A moment hierarchy for Fe₇Mo as a sulfide-bridged trigonal prism with both ends capped

Sites 1, 2, 5 are Fe²⁺ (s = 2); sites 3, 4, 6, 7 are Fe³⁺ (s = 5/2); site 8 is Mo³⁺ (s = 3/2). H = Σ J Sᵢ·Sⱼ over 15 bonds (model values, cm⁻¹):
J = 300 on 3–4, 6–7, 6–8, 7–8
J = 200 on 1–3, 1–4, 2–3, 2–4, 5–6, 5–7, 5–8
J = 150 on 3–6, 4–7
J = 100 on 1–2
J = 50 on 2–5
It has 648,000 states and 2 site symmetries. Enclose its ground-state energy E₀.

Bounds are rounded outwards (lower ones down, upper ones up). Gaps and percentages come from the printed bounds.

Luttinger–Tisza. As a matrix, J + diag(μ) ⪰ 0 for μ = 172 on {1}, 222 on {2}, 447 on {3,4}, 178 on {5}, 454 on {6,7} and 290 on {8}. Then H + ½Σ μSᵢ² is a sum of squares, and E₀ ≥ −½Σ μ s(s+1) = −½(172×6 + 222×6 + 2×447×8.75 + 178×6 + 2×454×8.75 + 290×3.75) ≥ −10143.5. With s² instead, unentangled states have ⟨H⟩ ≥ −7101.5.

Or split H into solvable pieces and their symmetry images, and add up the minima. S(A) sums the spins on the sites A:
  50 S(1,2,3,4)² ≥ 0
  100 S(5,6,7,8)² ≥ 100×(1/2)×(3/2) = 75
  50 S(1,3,4)² ≥ 0
  50 S(2,3,4)² ≥ 0
  50 S(6,7,8)² ≥ 50×(1/2)×(3/2) = 37.5
  50 S₂·S₅ ≥ −50×2×(2 + 1) = −300
  150 S₃·S₆ ≥ −150×(5/2)×(5/2 + 1) = −1312.5; likewise S₄·S₇
Pairs in several pieces get their full J: 2×100 = 200 on 1–3, 2–3; 3×100 = 300 on 3–4; 200 + 100 = 300 on 6–7, 6–8 (and pairs equivalent by symmetry). Subtract the squares' s(s+1) terms, 300×6 + 600×8.75 + 150×3.75 = 7612.5. So E₀ ≥ 75 + 37.5 − 300 − 2×1312.5 − 7612.5 = −10425.

From above, couple spins of sizes a and b to c (a ⊗ b → c), step by step. In a coupled state Sᵢ acts as gᵢS(A) (projection theorem), with g = 1 at first. Joining A to B adds the energy K times the product S(A)·S(B), where K = Σ J gᵢgⱼ over the bonds between them:
  Align S(3,7) to 5: g = 1/2.
  Align S(4,6) to 5: g = 1/2.
  S₅ with S₈, 2 ⊗ 3/2 → 1/2: product (0.75 − 6 − 3.75)/2 = −4.5, K = 200, energy −900; g scales by (6 − 4.5)/0.75 = 2 and −1.
  S₁ with S(5,8), 2 ⊗ 1/2 → 5/2: product (8.75 − 6 − 0.75)/2 = 1, K = 0, energy 0; g scales by (6 + 1)/8.75 = 4/5 and 1/5.
  S(3,7) with S(4,6), 5 ⊗ 5 → 0: product (0 − 30 − 30)/2 = −30, K = 2×300×(1/2)×(1/2) + 2×150×(1/2)×(1/2) = 225, energy −6750.
  S(1,5,8) with S₂, 5/2 ⊗ 2 → 1/2: product (0.75 − 8.75 − 6)/2 = −7, K = 100×(4/5) + 50×(2/5) = 100, energy −700.
So E₀ ≤ −900 − 6750 − 700 = −8350, with S = 1/2 carried by S(1,2,5,8).

Matrix-product states of spin 1/2 keeping 10, 30 and 90 multiplets (2 s) certify E₀ ≤ −8643.8, −8687.6 and −8689.8. From below, minimize ⟨H⟩ over moments that obey ⟨O†O⟩ ≥ 0 for O in a growing span of operators, and two commutator conditions that any ground state meets. Quadratics are Sᵢ·Sⱼ, Sᵢ×Sⱼ and the symmetric traceless tensors SᵢᵃSⱼᵇ (also with i = j). Gaps are relative to the best trial energy, −8689.8:
  the identity and the 8 spins, which is Luttinger–Tisza with the best μ (18 moments, <0.1 s): E₀ ≥ −10134.6, gap 17%
  + quadratics on the 15 bonds (188 moments, 0.1 s): E₀ ≥ −8917.9, gap 2.6%
  + quadratics on 27 pairs within distance 2 (244 moments, 0.3 s): E₀ ≥ −8891.6, gap 2.3%
  + quadratics on all 28 pairs (244 moments, 0.3 s): E₀ ≥ −8886.5, gap 2.3%
  + ⟨[H, Sᵢ·Sⱼ×Sₖ]⟩ = 0 (244 moments, 0.3 s): E₀ ≥ −8876.7, gap 2.2%
  + ⟨[O†, [H, O]]⟩ ≥ 0 (244 moments, 1 s): E₀ ≥ −8821.3, gap 1.5%
  + Sᵢ(Sⱼ·Sₖ) and Sᵢ·Sⱼ×Sₖ on connected sites (1510 moments, 6 s): E₀ ≥ −8699.8, gap 0.12%
So −1087.48 ≤ E₀/8 ≤ −1086.22. Entanglement gains at least −7101.5 + 8689.8 = 1588.3 cm⁻¹, and the enclosure's width, 10, is 0.63% of that.

The quadratics gain 1248.1 in reaching −8886.5. That bound falls to −8988.1 (8% of the gain lost) without Sᵢ·Sⱼ, falls to −9926.4 (83% of the gain lost) without Sᵢ×Sⱼ and falls to −8894.6 (under 1% of the gain lost) without the tensors.

Uncertified mean ⟨Sᵢ·Sⱼ⟩ in the last relaxation (trial state in brackets), for 13 of the 28 pairs:
  distance 1: 3.44 (3.68) on 1–2, −3.27 (−3.35) on 2 pairs like 1–3, −3.14 (−3.23) on 2 pairs like 2–3, −4.90 (−4.85) on 2–5, −3.23 (−3.09) on 3–4, −6.66 (−6.68) on 2 pairs like 3–6, −3.03 (−3.16) on 2 pairs like 5–6
  distance 2: −3.35 (−3.63) on 1–5
  distance 3: −3.03 (−3.04) on 1–8
The pieces' gap of 20% arises as the trial state's unrounded correlations give 50 S(1,2,3,4)² ≈ 218 against 0, 100 S(5,6,7,8)² ≈ 312 against 75, 50 S(1,3,4)² ≈ 197 against 0, 50 S(2,3,4)² ≈ 219 against 0, 50 S(6,7,8)² ≈ 222 against 37.5, 50 S₂·S₅ ≈ −243 against −300 and 150 S₃·S₆ ≈ −1001 against −1312.5.

With ⟨H⟩ at most the trial energy, quadratics and commutators certify that in any ground state ⟨Sᵢ·Sⱼ⟩ on 1–2 is in [−2.72, 4], which leaves its sign open. Likewise S(S+1) ≤ 5.6, so the total spin is at most 3/2.